The saturation field of the spin-3/2 Heisenberg J₁–J₂ chain with single-ion anisotropy and biquadratic exchange

Each site n ∈ ℤ has a spin Sₙ of length 3/2 (ħ = 1), and

H = H₀ − h Sᶻ_total, with H₀ = Σₙ [−Sₙ·Sₙ₊₁ + 0.5 Sₙ·Sₙ₊₂ + 2 (Sᶻₙ)² − 0.2 (Sₙ·Sₙ₊₁)²].

Bracket h_sat, the least h at which the polarized state is a ground state.

Bounds are rounded outwards (lower ones down, upper ones up), sometimes with a tiny safety margin.

The polarized state has ⟨H₀⟩ = −9/4 + 0.5 × 9/4 + 2 × 9/4 − 0.2 × 81/16 = 2.3625 per site. A magnon (one spin lowered by a step) of momentum k costs h + T(k), with T(k) = −1.6 − 3.9 cos k + 1.5 cos 2k.

With u = cos k, h + T = h + 3u² − 3.9u − 3.1. This is h − 4 at k = 0 and h + 3.8 at k = π. Over all k, the largest root in h occurs at cos k = 13/20. Below it a magnon lowers the energy, so h_sat ≥ h₁ = 4.3675.

From above, H is the sum of the translates of

K = −(1/2) (S₁·S₂ + S₂·S₃) + (1/2) S₁·S₃ + (2/3) [(Sᶻ₁)² + (Sᶻ₂)² + (Sᶻ₃)²] − (1/10) [(S₁·S₂)² + (S₂·S₃)²] − h[(1/3) (Sᶻ₁ + Sᶻ₂ + Sᶻ₃)],

whose polarized state lies below all its states with 1, 2, 3 and 4 magnons beyond h ≈ 5.57500, 4.452, 4.147 and 3.402 respectively (no larger number needs more than the highest of these), so h_sat ≤ 5.57501. Adding to K the best terms that cancel between translates gives 4.36751.

So 4.3675 ≤ h_sat ≤ 4.36751, which is within 0.00001 of h₁. The upper bound comes from K with the best terms added, by a separate certificate that is not printed.

With coupling g on (Sₙ·Sₙ₊₁)², and 2, 3 and 4 magnons kept within spans of only 32, 16 and 10 sites, which can understate or hide their binding:

g | h₁ | reached at | from 2 to 4 magnons | best upper bound on S₁…S₄
−0.1 | 7267/1600 ≈ 4.5419 | cos k = 23/40 | not needed | 4.5419
−0.3 | 6763/1600 ≈ 4.2269 | cos k = 29/40 | not needed | 4.2269
−0.4 | 4.12 | cos k = 4/5 | not needed | 4.1201
−0.6 | 4.0075 | cos k = 19/20 | no clear gain | 4.0955
−0.8 | 4 | k = 0 | 4.0010 (N = 2) | 4.2361